The lowest F° level of three bosons on a centre of charge 4, by projecting the repulsion

Three identical spinless bosons of unit mass and charge −1 move around a fixed charge Z = 4. In the continuum and in atomic units, H = Σᵢ(pᵢ²/2 − 4/rᵢ) + Σᵢ<ⱼ 1/rᵢⱼ. The sector F° has L = 3 and odd parity, with multiplets at E₁ ≤ E₂ ≤ …. Enclose E₁.

Bounds and ranges are rounded outwards (lower ends down, upper ends up), with the blocks' levels rounded down. The shares kept and each step's gap come from the printed numbers.

Without repulsion the orbitals lie at −8/n², and F° begins with 1s²4f at −16.5; 1s²5f at −16.32. So E₁ ≥ −16.5. As Z → ∞ the lowest level becomes 1s²4f. The hydrogenic Slater integrals of 1s²4f, in units of Z, are F⁰ = 5/8 for 1s²; F⁰ = 122069/1953125, G³ = 704/48828125 for 1s4f.

For a projector P on pair functions, Cauchy–Schwarz gives 1/r₁₂ ≥ P(P r₁₂ P)⁻¹P (Bazley). With a single function this replaces ⟨1/r₁₂⟩ by 1/⟨r₁₂⟩. At Z = 4 the three pairs of 1s²4f F° are:
pair | number | ⟨1/r₁₂⟩ | ⟨r₁₂⟩ | share kept
1s² S | 1 | F⁰ = 2.500 | 0.5469 | 73%
1s4f F° | 2 | F⁰ + G³/7 = 0.2500 | 4.516 | 89%
Summed over pairs, that keeps 2.27 of a repulsion of 3.00.

Let P cover all pairs from 1s, 4f, so that a boson outside this set feels no repulsion. Lower all omitted orbitals of each l to the first of them, written for instance ≥5f (Fox). This comparison Hamiltonian splits into blocks. The inner block, with all three in the set, has three states, starting at −14.229. The others have infinitely degenerate levels. Here are the lowest few, one for each symmetry of the core, which is named by its largest component:
1s² S + ≥5f: −14.172 − 8/25 ≥ −14.492
1s + ≥2p, ≥3d: −8.000 − 8/4 − 8/9 ≥ −10.889
The first undercuts −14.229, so E₁ ≥ −14.492.

Next we add hydrogenic shells or compact orbitals r^(l+j) exp(−8r), j = 0, 1, …, whose one-boson levels are also replaced by lower bounds. Compact (1,1) means one s and one p in all. At each step E₁ lies above the lesser of the two block columns, and below full CI in the same orbitals, all verified in interval arithmetic. Gaps are relative to 2.721, the best CI energy's rise above −16.5, and times leave out the integrals and the other moves.
step | added | states | inner block's lowest level | lowest other block | CI | gap | seconds | other moves tried, and their gaps
1 | 1s, 4f | 3 | −14.229 | S + ≥5f at −14.492 | −13.499 | 36% | 0.07 | –
2 | compact (1,1) | 10 | −13.921 | S + ≥5f at −14.183 | −13.563 | 23% | 0.02 | 5f–6f: 26%
3 | 5f–6f | 68 | −13.989 | S + ≥7f at −14.027 | −13.688 | 12% | 0.03 | compact (2,2,1): 16%
4 | compact (2,2,1) | 138 | −13.866 | S + ≥7f at −13.905 | −13.751 | 5.7% | 0.07 | 7f: 11%
5 | compact (3,3,2,1) | 393 | −13.829 | S + ≥7f at −13.868 | −13.772 | 3.5% | 0.3 | 7f: 4.2%
6 | 7f | 555 | −13.829 | S + ≥8f at −13.829 | −13.772 | 2.1% | 0.1 | compact (5,4,3,2): 2.7%
7 | compact (5,4,3,2) | 1186 | −13.815 | S + ≥8f at −13.815 | −13.779 | 1.3% | 0.2 | 8f: 2.1%
8 | compact (7,6,5,4,3) | 4912 | −13.804 | S + ≥8f at −13.804 | −13.779 | 0.92% | 0.6 | 8f: 1.3%
9 | 8f | 5660 | −13.804 | S + ≥9f at −13.778 | −13.779 | 0.92% | 0.6 | –
Step 3 moves the limiting block's ≥5f to ≥7f, worth 8(1/25 − 1/49) = 0.157, and the bound, now set by S + ≥7f, gains 0.156. Step 6 moves the limiting block's ≥7f to ≥8f, worth 8(1/49 − 1/64) = 0.0383, and the bound, now set by the inner block, gains 0.039. Thus −13.804 ≤ E₁ ≤ −13.779, from step 9.

These diagnostics are uncertified, and use unrounded values. The last CI state's repulsion of 2.44 comes mainly from the pair symmetries below. The fourth column is the share that the projection misses in each step's own CI state. The last is how far the lowest inner level, whichever state that then is, falls if this symmetry's repulsion is dropped.
symmetry | pairs | repulsion | missed at steps 1–9 | fall
S | 1.00 | 2.19 | 27%, 6.4%, 6.4%, 2.8%, 2.0%, 2.0%, 1.5%, 1.0%, 1.0% | 2.32
F° | 2.00 | 0.250 | 11%, 11%, 0.17%, 0.18%, 0.19%, 0.18%, 0.19%, 0.18%, 0.18% | 0.374
In all 0.023 is missed, 98% of it in S pairs, against a last gap of 0.025. Traces aside, the CI state (in brackets, the inner block's) has 1.998 (1.998) s, 0.002 (0.002) p and 1.000 (1.000) f bosons, and in unscreened orbitals it includes 57% (57%) 1s²5f, 34% (35%) 1s²4f and 7.3% (7.1%) 1s²6f.

The F° continuum starts at the lowest S level of two bosons, which a separate calculation puts in [−13.656, −13.655]. So E₁ is bound by 0.123 to 0.149. With the inner block's next level in place of its lowest, the lower bound on E₂ first clears −13.779 at step 9, with −13.778, which proves E₂ − E₁ ≥ 0.001.

Beyond first order, Δ = E₁ + (33/32)Z² − 0.75000Z lies in [−0.304, −0.279]. Projection and CI at other charges give:
Z = 6 (1s, 4f–7f + 25 compact): E₁ in [−32.949, −32.905], Δ in [−0.324, −0.280]
Z = 10 (1s, 4f–7f + 25 compact): E₁ in [−95.993, −95.901], Δ in [−0.368, −0.276]